H₄³⁺ as a T: a two-sided bound from Temple's inequality, with the next level bounded by Sturmians

An electron moves around these fixed nuclei, with positions (x, y, z) in bohr:
  1: charge 1 at (−0.4, 0, 0)
  2: charge 1 at (1.2, 0, 0)
  3: charge 1 at (−0.4, 1.6, 0)
  4: charge 1 at (−0.4, −1.6, 0)
E is the ground-state energy. In atomic units, without the constant repulsion between the nuclei, H = −∇²/2 + V, where V is the sum over the nuclei of −(charge)/(distance from the nucleus). Write Δ for ∇².
A variational calculation with many Gaussians gives E ≈ −2.3770 (computed). It guides the search, but the proof does not rely on it. The task is to bound E from both sides, without a basis set. Proved bounds are rounded outwards at each step, and the window comes from the printed bounds.

Let E₁ be the next level among states that are even in y and z, as the lowest one is. On these states (H − E)(H − E₁) ≥ 0, as no level lies between. For a trial state with mean ⟨H⟩ < E₁ and variance σ² = ⟨H²⟩ − ⟨H⟩², that gives
  ⟨H⟩ − σ²/(E₁ − ⟨H⟩) ≤ E ≤ ⟨H⟩ (Temple's inequality).
E₁ may be replaced by a proved lower bound that is still above ⟨H⟩, but not by a variational estimate, which is too high. So first bound E₁ from below.

Let T = (k² − ∇²)/2. By the Birman–Schwinger principle, H has as many levels below −k²/2 as −kT⁻¹V has eigenvalues above k. For one nucleus of charge Z, that operator's eigenvalues are Z/n, and its eigenfunctions are the Sturmians of shell n, which are hydrogen-like orbitals that all have the exponent k. Keep the shells n ≤ N on each nucleus, and raise its other eigenvalues to Z/(N + 1). In the inner product ⟨f|T|g⟩, that gives
  −kT⁻¹V ≤ C + F,
where the number C is the sum of Z/(N + 1) over the nuclei, and F is the sum of Z(1/n − 1/(N + 1)) times the projection on each shell that is kept. F has finite rank, so its eigenvalues are those of a small matrix of the Sturmians' overlaps. These are polynomials times exponentials, such as (1 + kR) exp(−kR) for two 1s Sturmians a distance R apart. If C plus F's second largest eigenvalue on these states is at most k, then E₁ ≥ −k²/2. Each step tries one more shell on each group of nuclei, up to N = 3, and keeps the best if it gains enough. Here are the smallest such k, rounded up, as shells are added, where N is listed for the groups of nuclei {1}, {2} and {3, 4}:
  N | size of the matrix | C | k | F's two largest eigenvalues | −k²/2, rounded down
  1, 1, 1 | 3 | 2.000 | 2.49 | 0.589, 0.485 | −3.11
  2, 1, 1 | 5 | 1.833 | 2.34 | 0.734, 0.505 | −2.74
  1, 2, 1 | 5 | 1.833 | 2.4 | 0.702, 0.566 | −2.88
  1, 1, 2 | 6 | 1.667 | 2.22 | 0.757, 0.549 | −2.47 (kept)
  2, 1, 2 | 8 | 1.500 | 2.09 | 0.907, 0.584 | −2.19 (kept)
  1, 2, 2 | 8 | 1.500 | 2.14 | 0.841, 0.638 | −2.29
  1, 1, 3 | 12 | 1.500 | 2.13 | 0.883, 0.626 | −2.27
  3, 1, 2 | 12 | 1.417 | 2.06 | 0.993, 0.634 | −2.13
  2, 2, 2 | 10 | 1.333 | 1.99 | 1.027, 0.653 | −1.99 (kept)
  2, 1, 3 | 14 | 1.333 | 1.99 | 1.064, 0.654 | −1.99
  3, 2, 2 | 14 | 1.250 | 1.96 | 1.118, 0.705 | −1.93
  2, 3, 2 | 14 | 1.250 | 1.98 | 1.103, 0.721 | −1.97
  2, 2, 3 | 16 | 1.167 | 1.88 | 1.210, 0.711 | −1.77 (kept)
  3, 2, 3 | 20 | 1.083 | 1.86 | 1.301, 0.771 | −1.73 (kept)
  2, 3, 3 | 20 | 1.083 | 1.86 | 1.296, 0.776 | −1.73
  3, 3, 3 | 24 | 1.000 | 1.84 | 1.387, 0.838 | −1.70 (kept)
At k = 1.84, the condition was verified in interval arithmetic, which proves E₁ ≥ −1.7.

Terms that are alike share a coefficient, and are written as sums:
  Σ is over all the nuclei
  Σ_A is over nucleus 1
  Σ_B is over nucleus 2
  Σ_C is over nuclei 3 and 4
  Σ_K is over the pair (1, 2), 1.6 apart
  Σ_L is over the pairs (1, 3) and (1, 4), 1.6 apart
  Σ_M is over the pairs (2, 3) and (2, 4), 2.3 apart
  Σ_T is over the triples (1, 2, 3) and (1, 2, 4)
Inside a sum, a, b and d are the electron's distances from the first, second and third nucleus. So |∇a| = 1 and Δa = 2/a, and c = ∇a·∇b is the cosine of the angle between the directions to the two nuclei. Also r² = x² + y² + z².

Now take ψ = P, with P a combination of Slater-like functions, so that Hψ = VP − ΔP/2. The variance is the mean square of Hψ/ψ − ⟨H⟩, the deviation of the local energy. The tables of regions show where that is large, but do not steer the search. Each round scans a fixed list of functions, with exponents and constants sized from the variational calculation, skipping any that are nearly combinations of those in use. Of the candidates that do not raise ⟨H⟩ too far, it keeps the one that gives the least σ². The others shown are sampled afterwards, favouring a low σ² or ⟨H⟩ but leaving out near-ties with the one kept. These rounds are only computed, and the last state is then treated rigorously.

Using the computed E, draw an exponent at random near 0.9√(−2E), and round it. Start with equal orbitals on all the nuclei, P = Σ(exp(−2.1a)).
Then ⟨H⟩ ≈ −2.04 and σ² ≈ 3.4. Temple's correction is about 3.4/0.34 ≈ 10.

Round 1. The variance comes from these regions:
  region | probability | share of σ² | mean deviation there
  within 0.5 of nucleus 1 | 8% | 17% | 0.9
  within 0.5 of nucleus 2 | 7% | 22% | 1.7
  within 0.5 of nucleus 3 or 4 | 14% | 48% | 2.0
  in between | 70% | 13% | −0.7
  over 2 from every nucleus | 1% | under 0.5% | −0.7
Some of the candidates have these Laplacians:
  f = Σ_M((a² − b²) exp(−3a)), Δf = Σ_M((−18a + 6b²/a + 9a² − 9b² + 12bc) exp(−3a)).
  f = Σ_K((a + b) exp(−1.05a − 1.05b)), Δf = Σ_K((2/a − 2.1(a + b)/a + 2/b − 2.1(a + b)/b − 4.2(1 + c) + 2.205(1 + c)(a + b)) exp(−1.05a − 1.05b)).
  f = Σ_L((b² − a²) exp(−6b)), Δf = Σ_L((12a²/b − 36b − 36a² + 24ac + 36b²) exp(−6b)).
  f = Σ_L((a − b)² exp(−1.05a − 1.05b)), Δf = Σ_L((4(a − b)/a − 2.1(a − b)²/a − 4(a − b)/b − 2.1(a − b)²/b + 4(1 − c) + 2.205(1 + c)(a − b)²) exp(−1.05a − 1.05b)).
With the coefficients that minimize σ² for each of the 90 candidates, the results include:
  function | its coefficient | ⟨H⟩ | σ²
  Σ_M((a² − b²) exp(−3a)) | 0.049 | −2.083 | 2.84
  Σ_K((a + b) exp(−1.05a − 1.05b)) | 7.1 | −2.326 | 0.0858
  Σ_L((b² − a²) exp(−6b)) | 0.11 | −2.095 | 2.21
  Σ_T((a + b + d) exp(−0.7a − 0.7b − 0.7d)) | 3.1 | −2.350 | 0.0579
  Σ_L((a − b)² exp(−1.05a − 1.05b)) | −0.74 | −2.068 | 2.40
  Σ_T(exp(−0.7a − 0.7b − 0.7d)) | 19 | −2.353 | 0.0655
Keep Σ_T((a + b + d) exp(−0.7a − 0.7b − 0.7d)). Rounded, P = Σ(exp(−2.1a)) + 3 Σ_T((a + b + d) exp(−0.7a − 0.7b − 0.7d)).
Then ⟨H⟩ ≈ −2.351 and σ² ≈ 0.058. Temple's correction is about 0.058/0.65 ≈ 0.089.

Round 2. The variance comes from these regions:
  region | probability | share of σ² | mean deviation there
  within 0.5 of nucleus 1 | 6% | 36% | −0.5
  within 0.5 of nucleus 2 | 4% | 2% | −0.04
  within 0.5 of nucleus 3 or 4 | 4% | 21% | 0.2
  in between | 83% | 39% | 0.03
  over 2 from every nucleus | 3% | 2% | 0.23
Some of the candidates have these Laplacians:
  f = Σ_L(exp(−2.1b)/(3 + a)), Δf = Σ_L((−4.2/(b(3 + a)) + 4.41/(3 + a) − 2/(a(3 + a)²) + 4.2c/(3 + a)² + 2/(3 + a)³) exp(−2.1b)).
  f = Σ_L(exp(−1.68a − 0.42b)), Δf = Σ_L((−3.36/a − 0.84/b + 0.1764(17 + 8c)) exp(−1.68a − 0.42b)).
  f = Σ_M((a + b) exp(−1.05a − 1.05b)), Δf = Σ_M((2/a − 2.1(a + b)/a + 2/b − 2.1(a + b)/b − 4.2(1 + c) + 2.205(1 + c)(a + b)) exp(−1.05a − 1.05b)).
  f = Σ_M(exp(−2.1a − 1.05b)), Δf = Σ_M((−4.2/a − 2.1/b + 1.1025(5 + 4c)) exp(−2.1a − 1.05b)).
  f = Σ_L(b exp(−2.1a)), Δf = Σ_L((2/b − 4.2b/a + 4.41b − 4.2c) exp(−2.1a)).
  f = Σ_B(a exp(−3a)), Δf = Σ_B((2/a − 12 + 9a) exp(−3a)).
With the coefficients that minimize σ² for each of the 89 candidates, the results include:
  function | its coefficient | ⟨H⟩ | σ²
  Σ_L(exp(−2.1b)/(3 + a)) | −1.9 | −2.353 | 0.0444
  Σ_T(exp(−0.7a − 0.7b − 0.7d)) | 8.2 | −2.365 | 0.0315
  Σ_L(exp(−1.68a − 0.42b)) | 1.5 | −2.366 | 0.0260
  Σ_M((a + b) exp(−1.05a − 1.05b)) | −3.2 | −2.367 | 0.0394
  Σ_M(exp(−2.1a − 1.05b)) | no gain (meaning under about 1%)
  Σ_L(b exp(−2.1a)) | 0.29 | −2.360 | 0.0372
  Σ_B(a exp(−3a)) | no gain
Keep Σ_L(exp(−1.68a − 0.42b)). Rounded, P = Σ(exp(−2.1a)) + 3.7 Σ_T((a + b + d) exp(−0.7a − 0.7b − 0.7d)) + 1.5 Σ_L(exp(−1.68a − 0.42b)).
Then ⟨H⟩ ≈ −2.366 and σ² ≈ 0.026. Temple's correction is about 0.026/0.67 ≈ 0.039.

Round 3. The variance comes from these regions:
  region | probability | share of σ² | mean deviation there
  within 0.5 of nucleus 1 | 8% | 15% | −0.11
  within 0.5 of nucleus 2 | 3% | 10% | −0.24
  within 0.5 of nucleus 3 or 4 | 4% | 9% | −0.09
  in between | 83% | 61% | 0.02
  over 2 from every nucleus | 2% | 5% | 0.22
Some of the candidates have these Laplacians:
  f = exp(−2.1√(1 + r²)), Δf = (4.41r²/(1 + r²) + 2.1r²/((1 + r²)√(1 + r²)) − 6.3/√(1 + r²)) exp(−2.1√(1 + r²)).
  f = Σ_L(exp(−2.1a)/(1 + b)), Δf = Σ_L((−4.2/(a(1 + b)) + 4.41/(1 + b) − 2/(b(1 + b)²) + 4.2c/(1 + b)² + 2/(1 + b)³) exp(−2.1a)).
  f = Σ_M(ab exp(−1.05a − 1.05b)), Δf = Σ_M((2a/b + 2b/a − 2.1a(2 + c) − 2.1b(2 + c) + 2c + 2.205ab(1 + c)) exp(−1.05a − 1.05b)).
  f = Σ_M((b² − a²) exp(−3b)), Δf = Σ_M((6a²/b − 18b − 9a² + 12ac + 9b²) exp(−3b)).
With the coefficients that minimize σ² for each of the 88 candidates, the results include:
  function | its coefficient | ⟨H⟩ | σ²
  exp(−2.1√(1 + r²)) | 5.5 | −2.3720 | 0.0179
  Σ_L(exp(−2.1a)/(1 + b)) | −4.1 | −2.3710 | 0.0178
  Σ_M(ab exp(−1.05a − 1.05b)) | −4.4 | −2.3742 | 0.00919
  Σ_T(abd exp(−0.7a − 0.7b − 0.7d)) | −0.86 | −2.3723 | 0.0150
  Σ_M((b² − a²) exp(−3b)) | 0.034 | −2.3660 | 0.0238
  Σ_T(exp(−0.7a − 0.7b − 0.7d)) | 7.9 | −2.3730 | 0.0104
Keep Σ_M(ab exp(−1.05a − 1.05b)). Rounded, P = Σ(exp(−2.1a)) + 9 Σ_T((a + b + d) exp(−0.7a − 0.7b − 0.7d)) + 3.5 Σ_L(exp(−1.68a − 0.42b)) − 4.4 Σ_M(ab exp(−1.05a − 1.05b)).
Then ⟨H⟩ ≈ −2.374 and σ² ≈ 0.0092. Temple's correction is about 0.0092/0.67 ≈ 0.014.

Round 4. The variance comes from these regions:
  region | probability | share of σ² | mean deviation there
  within 0.5 of nucleus 1 | 9% | 15% | −0.06
  within 0.5 of nucleus 2 | 3% | 1% | −0.03
  within 0.5 of nucleus 3 or 4 | 3% | 9% | −0.12
  in between | 83% | 69% | 0.01
  over 2 from every nucleus | 2% | 6% | −0.05
Some of the candidates have these Laplacians:
  f = Σ_L(ab exp(−3a − 3b)), Δf = Σ_L((2a/b + 2b/a − 6a(2 + c) − 6b(2 + c) + 2c + 18ab(1 + c)) exp(−3a − 3b)).
  f = Σ_K(a exp(−2.1b)), Δf = Σ_K((2/a − 4.2a/b + 4.41a − 4.2c) exp(−2.1b)).
  f = z² exp(−3√(1 + r²)), Δf = (2 + 9r²z²/(1 + r²) + 3r²z²/((1 + r²)√(1 + r²)) − 21z²/√(1 + r²)) exp(−3√(1 + r²)).
  f = Σ_K(b exp(−2.1a)), Δf = Σ_K((2/b − 4.2b/a + 4.41b − 4.2c) exp(−2.1a)).
With the coefficients that minimize σ² for each of the 87 candidates, the results include:
  function | its coefficient | ⟨H⟩ | σ²
  Σ_L(ab exp(−3a − 3b)) | 29 | −2.3755 | 0.00620
  Σ_K(a exp(−2.1b)) | no gain
  z² exp(−3√(1 + r²)) | −15 | −2.3753 | 0.00578
  Σ_K(b exp(−2.1a)) | −1.1 | −2.3750 | 0.00559
Keep Σ_K(b exp(−2.1a)). Rounded, P = Σ(exp(−2.1a)) + 7.2 Σ_T((a + b + d) exp(−0.7a − 0.7b − 0.7d)) + 5 Σ_L(exp(−1.68a − 0.42b)) − 3.3 Σ_M(ab exp(−1.05a − 1.05b)) − 1.1 Σ_K(b exp(−2.1a)).
Then ⟨H⟩ ≈ −2.3750 and σ² ≈ 0.0056. Temple's correction is about 0.0056/0.68 ≈ 0.0082.

Round 5. The variance comes from these regions:
  region | probability | share of σ² | mean deviation there
  within 0.5 of nucleus 1 | 10% | 8% | within ±0.005
  within 0.5 of nucleus 2 | 3% | 3% | −0.06
  within 0.5 of nucleus 3 or 4 | 3% | 14% | −0.08
  in between | 83% | 68% | 0.01
  over 2 from every nucleus | 1% | 7% | −0.06
Some of the candidates have these Laplacians:
  f = z² exp(−2.1√(3 + r²))/(3 + r²), Δf = (2/(3 + r²) − 14.7z²/((3 + r²)√(3 + r²)) − 14z²/(3 + r²)² + 4.41r²z²/(3 + r²)² + 10.5r²z²/((3 + r²)²√(3 + r²)) + 8r²z²/(3 + r²)³) exp(−2.1√(3 + r²)).
  f = Σ_A(exp(−6a)), Δf = Σ_A((36 − 12/a) exp(−6a)).
  f = Σ_B(exp(−6a)), Δf = Σ_B((36 − 12/a) exp(−6a)).
With the coefficients that minimize σ² for each of the 86 candidates, the results include:
  function | its coefficient | ⟨H⟩ | σ²
  z² exp(−3√(1 + r²)) | −10 | −2.3758 | 0.00365
  z² exp(−2.1√(3 + r²))/(3 + r²) | −39 | −2.3759 | 0.00357
  Σ_A(exp(−6a)) | −0.096 | −2.3752 | 0.00535
  Σ_B(exp(−6a)) | no gain
Keep z² exp(−2.1√(3 + r²))/(3 + r²). Rounded, P = Σ(exp(−2.1a)) + 7 Σ_T((a + b + d) exp(−0.7a − 0.7b − 0.7d)) + 4.3 Σ_L(exp(−1.68a − 0.42b)) − 3 Σ_M(ab exp(−1.05a − 1.05b)) − 0.8 Σ_K(b exp(−2.1a)) − 40z² exp(−2.1√(3 + r²))/(3 + r²).
Then ⟨H⟩ ≈ −2.3759 and σ² ≈ 0.0037. Temple's correction is about 0.0037/0.68 ≈ 0.0054.

Round 6. The variance comes from these regions:
  region | probability | share of σ² | mean deviation there
  within 0.5 of nucleus 1 | 10% | 7% | 0.01
  within 0.5 of nucleus 2 | 4% | 3% | −0.04
  within 0.5 of nucleus 3 or 4 | 3% | 20% | −0.07
  in between | 82% | 61% | within ±0.005
  over 2 from every nucleus | 1% | 9% | −0.11
Some of the candidates have these Laplacians:
  f = Σ_L(exp(−1.05a − 2.1b)), Δf = Σ_L((−2.1/a − 4.2/b + 1.1025(5 + 4c)) exp(−1.05a − 2.1b)).
  f = Σ_C(exp(−2.1a)/(1 + a)), Δf = Σ_C((−4.2/(a(1 + a)) + 4.41/(1 + a) − 2/(a(1 + a)²) + 4.2/(1 + a)² + 2/(1 + a)³) exp(−2.1a)).
  f = Σ_M((a + b)² exp(−1.05a − 1.05b)), Δf = Σ_M((4(a + b)/a − 2.1(a + b)²/a + 4(a + b)/b − 2.1(a + b)²/b + 4(1 + c) − 8.4(1 + c)(a + b) + 2.205(1 + c)(a + b)²) exp(−1.05a − 1.05b)).
  f = Σ_M(ab exp(−1.5a − 1.5b)), Δf = Σ_M((2a/b + 2b/a − 6a − 6b + 2c + 4.5ab − 3ac − 3bc + 4.5abc) exp(−1.5a − 1.5b)).
  f = Σ_L(ab exp(−1.5a − 1.5b)), Δf = Σ_L((2a/b + 2b/a − 6a − 6b + 2c + 4.5ab − 3ac − 3bc + 4.5abc) exp(−1.5a − 1.5b)).
  f = Σ_C(a exp(−3a)), Δf = Σ_C((2/a − 12 + 9a) exp(−3a)).
With the coefficients that minimize σ² for each of the 85 candidates, the results include:
  function | its coefficient | ⟨H⟩ | σ²
  Σ_L(exp(−1.05a − 2.1b)) | 0.40 | −2.3760 | 0.00349
  Σ_C(exp(−2.1a)/(1 + a)) | −0.11 | −2.3759 | 0.00329
  Σ_M((a + b)² exp(−1.05a − 1.05b)) | 0.98 | −2.3761 | 0.00259
  Σ_M(ab exp(−1.5a − 1.5b)) | −4.0 | −2.3763 | 0.00294
  Σ_L(ab exp(−1.5a − 1.5b)) | 1.4 | −2.3763 | 0.00309
  Σ_C(a exp(−3a)) | 0.30 | −2.3761 | 0.00297
Keep Σ_M((a + b)² exp(−1.05a − 1.05b)). Rounded, P = Σ(exp(−2.1a)) + 9.8 Σ_T((a + b + d) exp(−0.7a − 0.7b − 0.7d)) + 7 Σ_L(exp(−1.68a − 0.42b)) − 7.4 Σ_M(ab exp(−1.05a − 1.05b)) − 1.3 Σ_K(b exp(−2.1a)) − 60z² exp(−2.1√(3 + r²))/(3 + r²) + Σ_M((a + b)² exp(−1.05a − 1.05b)).
Then ⟨H⟩ ≈ −2.3761 and σ² ≈ 0.0026. Temple's correction is about 0.0026/0.68 ≈ 0.0038.

Round 7. The variance comes from these regions:
  region | probability | share of σ² | mean deviation there
  within 0.5 of nucleus 1 | 9% | 7% | 0.002
  within 0.5 of nucleus 2 | 4% | 5% | 0.02
  within 0.5 of nucleus 3 or 4 | 3% | 20% | −0.10
  in between | 82% | 64% | 0.004
  over 2 from every nucleus | 2% | 4% | −0.05
Some of the candidates have these Laplacians:
  f = Σ_B(exp(−2.1a)/(3 + a)), Δf = Σ_B((−4.2/(a(3 + a)) + 4.41/(3 + a) − 2/(a(3 + a)²) + 4.2/(3 + a)² + 2/(3 + a)³) exp(−2.1a)).
  f = Σ_C(a² exp(−3a)), Δf = Σ_C((6 − 18a + 9a²) exp(−3a)).
  f = Σ_L(exp(−0.42a − 1.68b)), Δf = Σ_L((−0.84/a − 3.36/b + 0.1764(17 + 8c)) exp(−0.42a − 1.68b)).
  f = Σ_C(exp(−6a)), Δf = Σ_C((36 − 12/a) exp(−6a)).
  f = Σ_K(exp(−2.1a)/(1 + b)), Δf = Σ_K((−4.2/(a(1 + b)) + 4.41/(1 + b) − 2/(b(1 + b)²) + 4.2c/(1 + b)² + 2/(1 + b)³) exp(−2.1a)).
With the coefficients that minimize σ² for each of the 83 candidates, the results include:
  function | its coefficient | ⟨H⟩ | σ²
  Σ_B(exp(−2.1a)/(3 + a)) | −1.7 | −2.37629 | 0.00221
  Σ_C(a² exp(−3a)) | −0.40 | −2.37604 | 0.00253
  Σ_L(exp(−0.42a − 1.68b)) | 3.4 | −2.37661 | 0.00172
  Σ_L(exp(−2.1b)/(3 + a)) | 18 | −2.37653 | 0.00191
  Σ_C(exp(−6a)) | no gain
  Σ_K(exp(−2.1a)/(1 + b)) | −1.5 | −2.37634 | 0.00244
Keep Σ_L(exp(−0.42a − 1.68b)). Rounded, P = Σ(exp(−2.1a)) + 26 Σ_T((a + b + d) exp(−0.7a − 0.7b − 0.7d)) + 21 Σ_L(exp(−1.68a − 0.42b)) − 25.9 Σ_M(ab exp(−1.05a − 1.05b)) − 3.4 Σ_K(b exp(−2.1a)) − 140z² exp(−2.1√(3 + r²))/(3 + r²) + 4.1 Σ_M((a + b)² exp(−1.05a − 1.05b)) + 3.4 Σ_L(exp(−0.42a − 1.68b)).
Then ⟨H⟩ ≈ −2.3766 and σ² ≈ 0.0018. Temple's correction is about 0.0018/0.68 ≈ 0.0026.
One more round still finds a gain, but only seven rounds were planned, so stop here.

For the last state kept, integration with interval arithmetic on boxes, with separate bounds at the nuclei and far away, gives −2.37684 ≤ ⟨H⟩ ≤ −2.37639 and σ² ≤ 0.00179. Temple's correction is at most 0.00179/0.676 ≤ 0.00265, which proves −2.37949 ≤ E ≤ −2.37639, a window of 0.0031.